Ground-state bootstrap of a soft mode with three components

On the whole of ℝ³, with ħ = 1, H = ½(p_x² + p_y² + p_z²) + V and
  V = (x² + y² + z²) + 0.5(x² + y² + z²)² − (x²y² + x²z² + y²z²) + 0.5xyz.
Bound the ground energy E₀ on both sides.

Bounds, including derived ones, are rounded outwards (lower ones down, upper ones up). Widths and growth factors come from the printed numbers, and keep two significant digits.

Expanded, V = 0.5x⁴ + 0.5y⁴ + 0.5z⁴ + 0.5xyz + x² + y² + z². The ground state is invariant under (y, z) → (−y, −z), (x, z) → (−x, −z), (y, z) → (z, y) and (x, y) → (y, x). The partial derivatives of V are
  V_x = 2x³ + 0.5yz + 2x
  V_y = 2y³ + 0.5xz + 2y
  V_z = 2z³ + 0.5xy + 2z
Stationarity, ⟨[H, O]⟩ = 0, gives
  O = xp_x: ⟨p_x²⟩ = 2⟨x⁴⟩ + 0.5⟨xyz⟩ + 2⟨x²⟩
So E₀ = ⟨ε⟩, with ε = 1.5x⁴ + 1.5y⁴ + 1.5z⁴ + 1.25xyz + 2x² + 2y² + 2z².

Every state has ⟨O†O⟩ ≥ 0, and the ground state also has ⟨O†[H, O]⟩ ≥ 0, as O cannot lower its energy. For O = ∂_x + W, with a polynomial W, these are ⟨P⟩ ≥ 0 and ⟨N⟩ ≥ 0, where
  P = xV_x + W² − W_x, N = ½V_xx − 2WV_x + 0.5|∇W|², and likewise in the other variables.

From below:
  O = ∂_x + 1.6x + 0.1yz: P₁ = 2x⁴ + 0.01y²z² + 0.82xyz + 4.56x² − 1.6
  O = ∂_y + 1.6y + 0.1xz: P₂ = 0.01x²z² + 2y⁴ + 0.82xyz + 4.56y² − 1.6
  O = ∂_z + 1.6z + 0.1xy: P₃ = 0.01x²y² + 2z⁴ + 0.82xyz + 4.56z² − 1.6
  ε − 0.5P₁ − 0.5P₂ − 0.5P₃ = 0.5x⁴ − 0.005x²y² − 0.005x²z² + 0.5y⁴ − 0.005y²z² + 0.5z⁴ + 0.02xyz − 0.28x² − 0.28y² − 0.28z² + 2.4
This equals 2.27 + Σ vᵀGv, where the positive pivots of G's Gaussian elimination show that it is a sum of squares:
  v = (z², y², x², 1), G = [0.5, −0.0175, −0.0025, −0.14; −0.0175, 0.5, −0.0025, −0.14; −0.0025, −0.0025, 0.5, −0.144; −0.14, −0.14, −0.144, 0.13], pivots ≈ 0.50, 0.50, 0.50, 0.0064
  v = (yz, x), G = [0.03, 0.01; 0.01, 0.008], pivots ≈ 0.030, 0.0047
Hence E₀ ≥ 2.27.

From above:
  O = ∂_x + 2.1x: N₄ = −8.4x⁴ − 2.1xyz − 5.4x² + 3.205
  O = ∂_y + 2.1y: N₅ = −8.4y⁴ − 2.1xyz − 5.4y² + 3.205
  O = ∂_z + 2.1z: N₆ = −8.4z⁴ − 2.1xyz − 5.4z² + 3.205
  −ε − 0.3N₄ − 0.3N₅ − 0.3N₆ = 1.02x⁴ + 1.02y⁴ + 1.02z⁴ + 0.64xyz − 0.38x² − 0.38y² − 0.38z² − 2.8845
This equals −3.08 + Σ vᵀGv:
  v = (z², y², x², 1), G = [1.02, 0, 0, −0.29; 0, 1.02, −0.3, −0.19; 0, −0.3, 1.02, −0.19; −0.29, −0.19, −0.19, 0.1955], pivots ≈ 1.0, 1.0, 0.93, 0.013
  v = (xy, z), G = [0.6, 0.32; 0.32, 0.2], pivots ≈ 0.60, 0.029
Hence E₀ ≤ 3.08.

Give weight 1 to x, y and z and weight 2 to each momentum. Both conditions, for all O up to a total weight, and stationarity, for products of two such O, form a semidefinite program in the moments. Its least and greatest ⟨H⟩ bound E₀, and its duals are checked exactly. The width between the bounds is relative to the zero-point energy, E₀ − min V ≈ 2.52.

constraints | free moments | lower | upper | width | seconds
⟨V⟩ with position moments only | 4 | −0.0001 | none | — | 0.02
weight 2, without ⟨O†[H, O]⟩ ≥ 0 | 4 | 2.28 | none | — | 0.03
weight 2 (13 operators) | 5 | 2.28 | 2.96 | 0.27 | 0.04
weight 3 (32 operators) | 12 | 2.51497 | 2.531 | 0.0064 | 0.1
weight 4 (71 operators) | 21 | 2.5158825 | 2.51600 | 4.7×10⁻⁵ | 0.3
weight 5 (140 operators) | 38 | 2.51588542 | 2.51588549 | 2.8×10⁻⁸ | 0.9

Trial states give E₀ ≤ 2.51674 (Hartree product) and E₀ ≤ 2.51588543 (24 oscillator states a variable). The bootstrap's upper bound passes the first at weight 4.

With constraints left out at weight 4, each bound's distance from the opposite end of the best interval, [2.51588542, 2.51588543], grows by the factor in brackets:

restriction | lower | upper
momenta appear in no product | 2.5120 (×1300) | 2.90 (×3400)
no product of two momenta | 2.515865 (×7.0) | 2.51600 (×1.0)
no O above weight 2 mixes three variables | 2.5158816 (×1.3) | 2.51604 (×1.3)
⟨O†[H, O]⟩ ≥ 0 only to weight 3, stationarity kept | 2.51497 (×310) | 2.531 (×130)
⟨O†O⟩ only to weight 3 | 2.51504 (×290) | 2.5186 (×24)

The same constraints bound other means. The further columns are uncertified.

mean of | certified at weight 4 | a loose optimum at weight 2, without ⟨O†[H, O]⟩ ≥ 0 | Hartree product state
x² | [0.26753, 0.26763] | 0.3097 | 0.27
x²y² | [0.07165, 0.07175] | 0.096 | 0.071
x⁴ | [0.20319, 0.20335] | 0.09592 | 0.20
p_x² | [0.93994, 0.94005] | 0.81 | 0.94

The loose optimum has ⟨x⁴⟩/⟨x²⟩² = 1.00, as if |x| took a single value, while the true ratio is in [2.836, 2.842]. The covariance of x² and y² is in [0.00002, 0.00018], so they are correlated. O = x − 0.05yz − 0.05x³ has zero mean, ⟨O[H, O]⟩ ≤ 0.4629 and ⟨O²⟩ ≥ 0.2483, so E₁ − E₀ ≤ 1.865 (diagonalization gives 1.863).